Weighted cluster bounds for the Hubbard model on the frustrated diamond chain at n = 1

Spin-½ electrons move on an infinite one-dimensional lattice with sites A, B and C in each cell. Each cell's bonds, with the far end's cell offset in brackets, are of two types:
  α (sides): A–B, A–C, B–A(1), C–A(1), with t = 1
  β (short diagonals): B–C, with t = 0.5
Coordination numbers are 4 for A, and 3 for B and C.

  H = −Σ_bonds t T_ij + Σ_sites U d_i,

with T_ij = Σ_σ (c†_iσ c_jσ + h.c.), n_i = n_i↑ + n_i↓ and d_i = n_i↑ n_i↓. Here U = 5. There is n = 1 electron per site, and e is the ground-state energy per site. How well do clusters of 2 to 8 sites, and stars, bound e from below?

Bounds are rounded outwards (lower ones down, upper ones up), and levels are rounded down unless marked “about”; a tiny safety margin can shift even round values. Unless stated otherwise, gaps and percentages come from the printed numbers.

Single bonds. Sharing each site's terms equally among its bonds writes H − μ Σ n_i, with μ = 2, as a sum of two-site operators h.
  α, 4 per cell (1 = A, 2 = B): h = −T_12 + 1.25 d_1 + (5/3) d_2 − 0.5 n_1 − (2/3) n_2. Its covalent and two ionic singlets form [[−7/6, −√2, −√2], [−√2, 0.25, 0], [−√2, 0, 1/3]]. With N = 0 to 4 electrons the lowest levels are 0, −7/12 − (1/12)√145 ≥ −1.5868, −2.5665, −7/24 − 0.125√65 ≥ −1.2995 and 7/12.
  β, 1 per cell (1 = B, 2 = C): h = −0.5 T_12 + (5/3)(d_1 + d_2) − (2/3)(n_1 + n_2). Its covalent and even ionic singlets form [[−4/3, −1], [−1, 1/3]]. The levels are 0, −7/6, −0.5 − (1/6)√61 ≥ −1.8018, −5/6 and 2/3.
A cell has ⟨Σ n_i⟩ = 3, so e ≥ [4 × (−2.5665) − 1.8018 + 2 × 3]/3 = −2.0226.

Stars. Give each site its own terms, with μ = 2.5, and half of each of its bonds. Its neighbours then enter through a single orbital 2, with hopping ½√(Σt²).
  A: Σt² = 4 × 1², so h = −T_12 + 5 d_1 − 2.5 n_1, with lowest levels 0, −1.25 − 0.25√41 ≥ −2.8508, −1.25 − 0.25√89 ≥ −3.6085, −1.25 − 0.25√41 ≥ −2.8508 and 0 for N = 0 to 4.
  B and C: Σt² = 2 × 1² + 0.5², so h = −0.75 T_12 + 5 d_1 − 2.5 n_1, with lowest levels 0, −1.25 − 0.25√34 ≥ −2.7078, −1.25 − 0.25√61 ≥ −3.2026, −1.25 − 0.25√34 ≥ −2.7078 and 0 for N = 0 to 4.
So e ≥ [−3.6085 + 2 × (−3.2026) + 2.5 × 3]/3 = −0.8379.

Upper bounds come from trial states. Uncorrelated sites, filled at random so as to minimize just the on-site terms, have energy 0. A Hartree–Fock state (local spins up to 0.44, a net spin of 0.17 per site) gives e ≤ −0.4788. Matrix-product states of bond dimension 16 and 40 give e ≤ −0.5352 and −0.5359, the last with Sᶻ = 1/2 per cell. A gap is the distance from a lower bound to −0.5359, relative to the energy 0.5359 gained over the uncorrelated sites.

Anderson's clusters. Averaging a ground state over the lattice's symmetries keeps its energy and gives equivalent terms equal means. The equivalent sites are B ~ C. So if a cluster operator h has the same total coefficient, for each type of term, as one cell of H − μ Σ n_i, then 3e − 3μ = ⟨h⟩, which is at least the lowest level λ of h over all sectors of particle number and Sᶻ. Each bound has its own best μ, and a cluster's means refer to a mixture of the lowest states of h with the right density. The table gives the lower bound on e when each total is shared equally, and when the shares are optimized. Sites are named by position, so B1 is site B of cell 1.
row | sites | shape | bonds | largest sector | equal weights | optimized | gap | seconds
(a) | A0 B0 C0 | triangle | 2α 1β | 9 | −1.0967 | −1.0967 | 105% | <0.1
(b) | A0 B0 C0 A1 | two triangles | 4α 1β | 36 | −0.7256 | −0.7256 | 35% | <0.1
(c) | A0 B0 C0 A1 B1 | two triangles, one dangling site | 5α 1β | 100 | −0.7426 | −0.6690 | 25% | 0.2
(d) | A0 B0 C0 A1 B1 C1 | three triangles | 6α 2β | 400 | −0.7017 | −0.6172 | 15% | 0.4
(e) | A0 B0 C0 A1 B1 C1 A2 | four triangles | 8α 2β | 1225 | −0.6416 | −0.5728 | 6.9% | 1
(f) | A0 B0 C0 A1 B1 C1 A2 B2 | four triangles, one dangling site | 9α 2β | 4900 | −0.6477 | −0.5721 | 6.8% | 6
With equal weights (c) and (f) each lose to some smaller cluster. Optimized, (d) with 6 sites beats every equal-weight row.

Number the sites as listed, from 1. Row (c) has bonds α 12 13 24 34 45, β 23. Its optimized weights, at μ = 2.19, round to
  h = −1.53(T_12 + T_13)/2 − 2.12(T_24 + T_34)/2 − 0.35 T_45 − 0.5 T_23 + 0.9 d_1 + 4.1 d_4 + 10.07(d_2 + d_3)/2 − 0.07 d_5 − 0.38 n_1 − 1.81 n_4 − 4.43(n_2 + n_3)/2 + 0.05 n_5.
With 0, 1, 2, … electrons the lowest levels are about 0.00, −4.05, −7.29, −8.02, −8.584, −8.577, −8.545, −7.84, −5.57, −2.14, 1.86. The proved minimum gives e ≥ [−8.5843 + 2.19 × 3]/3 ≥ −0.6715. A separate certificate, not shown, has less rounded coefficients, and its own minimum over all particle numbers gives −0.6690.

Row (d) has bonds α 12 13 24 34 45 46, β 23 56. Its optimized weights, at μ = 2.35, round to
  h = −1.01(T_12 + T_13)/2 − 2.01(T_24 + T_34)/2 − 0.98(T_45 + T_46)/2 − 0.49 T_23 − 0.01 T_56 + 0.11 d_1 + 4.89 d_4 + 8.82(d_2 + d_3)/2 + 1.18(d_5 + d_6)/2 − 0.11 n_1 − 2.24 n_4 − 3.97(n_2 + n_3)/2 − 0.73(n_5 + n_6)/2.
The levels are about 0.00, −3.92, −6.95, −7.81, −8.45, −8.67, −8.902, −8.77, −8.52, −8.13, −5.92, −2.99, 0.90. The proved minimum gives e ≥ [−8.9016 + 2.35 × 3]/3 = −0.6172.

Row (f) has bonds α 12 13 24 34 45 46 57 67 78, β 23 56. In its certificate, at μ = 2.18, h is the sum over rows of the coefficient times the average of the operators.
operators | equal share | mean at equal shares (uncertified) | optimized coefficient, rounded
T_ij on α bonds, total −4:
  T_12, T_13 | 2/9 | 0.90 | −0.5
  T_24, T_34 | 2/9 | 0.64 | −1.42
  T_45, T_46 | 2/9 | 0.79 | −1.46
  T_57, T_67 | 2/9 | 0.68 | −0.59
  T_78 | 1/9 | 1.12 | −0.03
T_ij on β bonds, total −0.5:
  T_23 | 1/2 | 0.04 | −0.16
  T_56 | 1/2 | 0.05 | −0.34
d_i on A, total 5:
  d_1 | 1/3 | 0.07 | −0.16
  d_4 | 1/3 | 0.11 | 5.09
  d_7 | 1/3 | 0.11 | 0.07
d_i on B and C, total 10:
  d_2, d_3 | 2/5 | 0.08 | 4.8
  d_5, d_6 | 2/5 | 0.08 | 5.12
  d_8 | 1/5 | 0.06 | 0.08
n_i on A, total −2.18:
  n_1 | 1/3 | 0.97 | 0.09
  n_4 | 1/3 | 0.97 | −2.26
  n_7 | 1/3 | 0.99 | −0.01
n_i on B and C, total −4.36:
  n_2, n_3 | 2/5 | 1.02 | −2.26
  n_5, n_6 | 2/5 | 1.02 | −2.08
  n_8 | 1/5 | 0.99 | −0.02
The levels are about 0.00, −3.33, −5.62, −6.87, −7.91, −8.229, −8.257, −8.258, −8.256, −8.229, −8.17, −7.95, −7.02, −5.69, −3.98, −1.75, 1.92. The proved minimum gives e ≥ [−8.2581 + 2.18 × 3]/3 = −0.5727. A separate certificate with less rounded coefficients gives −0.5721. Equal weights let ⟨T_78⟩ exceed ⟨T_24⟩ by 0.48, and the optimum brings both to about 0.73.

Reweighting (f) gains 0.0756, or 68% of its gap at equal weights. By the unrounded bounds of separate runs, reweighting only T_ij gives 17% of that gain, only d_i gives 4% and only n_i gives 1%. Reweighting all but T_ij gives 8%, all but d_i gives 18% and all but n_i gives 43%.

The gap 0.0362 of (f) splits among the terms of H by the difference of their uncertified means:
term | coefficient per site | mean in the bound | in the best trial state | part of the gap
T_ij on α bonds | −4/3 | 0.7276 | 0.6766 | 0.068
T_ij on β bonds | −1/6 | 0.0311 | 0.0282 | 0.0005
d_i on A | 5/3 | 0.0922 | 0.0899 | −0.004
d_i on B and C | 10/3 | 0.0749 | 0.0663 | −0.029

Result: −0.5721 ≤ e ≤ −0.5359, a gap of 6.8%. The lower bound comes from the separate certificate for row (f). The best mean-field energy found, −0.4788, is too high by 0.0571 to 0.0933.